Stretching zero-point energy of fluoro(chlorodifluoromethyl)silane

Consider the 7 bonds of fluoro(chlorodifluoromethyl)silane (SMILES F[SiH2]C(F)(F)Cl), with the dihedral Cl–C–Si–F near 60°, leaving out all other motion: 1 is Si–F (1.621 Å, a = 1.76 Å⁻¹); 2 is C–Si (1.927 Å, a = 1.48 Å⁻¹); 3 is C–F (1.354 Å, a = 2.14 Å⁻¹); 4 is C–F (1.348 Å, a = 2.13 Å⁻¹); 5 is C–Cl (1.801 Å, a = 1.73 Å⁻¹); 6 is Si–H (1.482 Å, a = 1.46 Å⁻¹); 7 is Si–H (1.480 Å, a = 1.46 Å⁻¹). With Δrᵢ a bond's extension and aᵢ its Morse parameter, let xᵢ = aᵢΔrᵢ ∈ ℝ, pᵢ = −i∂/∂xᵢ and yᵢ = 1 − exp(−xᵢ). Wilson's kinetic matrix and B3LYP/def2-SVP force constants, rounded and without couplings under 0.4%, give symmetric matrices g and f. In cm⁻¹, H = p·gp + y·fy, with

p·gp = 4.62p₁² + 4.4p₂² + 10.5p₃² + 10.4p₄² + 5.65p₅² + 36.9(p₆² + p₇²) − 0.98p₁p₂ − (p₁p₆ + p₁p₇ + p₆p₇) − 2.9p₂p₃ − 3.3(p₂p₄ + p₃p₅ + p₄p₅) − 2.6p₂p₅ − 0.79p₂p₆ − 0.82p₂p₇ − 3.8p₃p₄,
y·fy = 45400y₁² + 30800y₂² + 32000y₃² + 33400y₄² + 24200y₅² + 35300y₆² + 35800y₇² + 1000(y₁y₂ + y₁y₆ + y₁y₇) + 580y₁y₃ + 910y₁y₄ + 890y₁y₅ + 3300(y₂y₃ + y₂y₄) + 1800y₂y₅ + 280y₂y₆ + 8800y₃y₄ + 8400y₃y₅ + 520(y₃y₆ + y₃y₇) + 8700y₄y₅ + 500y₄y₆ + 290y₅y₆ + 390y₅y₇ + 420y₆y₇.

Bound its lowest eigenvalue E. All claims are about this model, not about experiment.

Bounds, including any figure marked "at least", are rounded outwards (lower ones down, upper ones up); within lower bounds, ε and d·η/2 are rounded up, and the bonds' energies down. The percentages below come from the printed numbers.

Uncoupled, each bond would be a Morse oscillator with energy √(gᵢᵢfᵢᵢ) − gᵢᵢ/4, in all 456.828 + 367.030 + 577.030 + 586.773 + 368.358 + 1132.077 + 1140.131 = 4628.227. Since |2gᵢⱼpᵢpⱼ| ≤ ε(gᵢᵢpᵢ² + gⱼⱼpⱼ²) for ε = |gᵢⱼ|/√(gᵢᵢgⱼⱼ), and likewise for f, paying for the cross terms leaves the shares (0.813, 0.108, 0.389, 0.358, 0.308, 0.916, 0.914) of the gᵢᵢ and (0.926, 0.843, 0.637, 0.639, 0.636, 0.955, 0.966) of the fᵢᵢ. So E ≥ 396.43 + 110.95 + 287.52 + 280.96 + 163.22 + 1059 + 1071.54 = 3369.62, and with one quantum in bond 2 the next level is at least 3590.83.

Completing a square with any vector field F(x) gives p·gp ≥ div F − F·g⁻¹F. Take F = N(y − η) for a matrix N with diagonal d, so that div F = Σdᵢ(1 − yᵢ), and put η = f⁻¹d/2. What remains is a quadratic form, and

E ≥ tr N − d·η/2 whenever f − Nᵀg⁻¹N ⪰ 0.

For N = diag(408, 159.1, 420.1, 416.2, 230.1, 1115, 1119.6) that matrix has the pivots 8620, 22100, 8960, 7510, 5870, 972, 1.14, and E ≥ 3868.1 − 20.70. The choice N = √(gf) makes the matrix vanish. Its trace is half the sum of the harmonic frequencies 517.9, 798.8, 920.8, 1126.0, 1184.6, 2278.5, 2302.5, which before their rounding is at least 4564.56. It has d = (456.61, 344.93, 561.16, 570.07, 341.58, 1141.08, 1149.14) and η = (0.00448, 0.00461, 0.00676, 0.00669, 0.00421, 0.0159, 0.0158), whose unrounded values give d·η/2 ≤ 24.49.

From above, take the product of exp(−bᵢ(1 − mᵢ)xᵢ + bᵢyᵢ), with b = (99.13, 83.67, 55.21, 56.67, 65.45, 30.93, 31.15) and means ⟨y⟩ = m = (0.00448, 0.00495, 0.00694, 0.00687, 0.00471, 0.0159, 0.0158). Its energy is 2302.88 (kinetic) + 2302.70 (variances) + 25.00 (m·fm). Ritz's method multiplies it by polynomials in y. Each distance below is to the best opposite bound, 4540.07 or 4540.41, relative to the anharmonic correction 24.49.

method | bound | distance | time
N diagonal | ≥ 3847.40 | 2830% | 30 ms
N on bonds that meet (31 entries) | ≥ 4531.4 | 37% | 50 ms
N full (49 entries) | ≥ 4540.07 | 1.4% | 20 ms
degree 0 (1 function) | ≤ 4630.6 | 370% | 40 ms
degree 2 (36 functions) | ≤ 4551.5 | 47% | 50 ms
degree 4 (330 functions) | ≤ 4542.0 | 7.9% | 70 ms
degree 6 (1716 functions) | ≤ 4540.61 | 2.2% | 100 ms
degree 8 (6435 functions) | ≤ 4540.41 | 1.4% | 500 ms

Temple's inequality cannot start, since 3590.83 is 950 below the trial energy. So 4540.07 ≤ E ≤ 4540.41 for fluoro(chlorodifluoromethyl)silane, and the uncoupled value is too high by at least 87.

Forcing some entries of N to zero, and maximizing its trace again, shows what the 5 kinds of pair with the largest |NᵢⱼNⱼᵢ| are worth; the loss is the fall in the lower bound. Couplings are relative to the geometric mean of the diagonal, and the correlation of the y's is the Ritz state's.

pairs | bonds | in g | in f | correlation | loss
(2,5) | C–Si, C–Cl | −0.261 | 0.033 | −0.167 | 110
(2,4) | C–Si, C–F | −0.244 | 0.051 | −0.148 | 110
(2,3) | C–Si, C–F | −0.213 | 0.053 | −0.134 | 97
(3,4) | C–F, C–F | −0.182 | 0.135 | −0.150 | 41
(1,2) | Si–F, C–Si | −0.109 | 0.013 | −0.063 | 28

For other masses, recalculate the full N, and the Ritz value at degree 8 with b and m adapted to the new g. A deuteron on bond 6 makes g₆₆ = 19.09 and 4223.60 ≤ E ≤ 4223.93. A deuteron on bond 7 makes g₇₇ = 19.09 and 4221.36 ≤ E ≤ 4221.69. In this model deuterium therefore prefers bond 7 (Si–H), by at least 1.9 cm⁻¹.

Gaps and ratios use the printed bounds unless stated. Intermediate decimals and uncertified values are each rounded from full precision. The final lower bound is that of the full N, kept to eight decimals.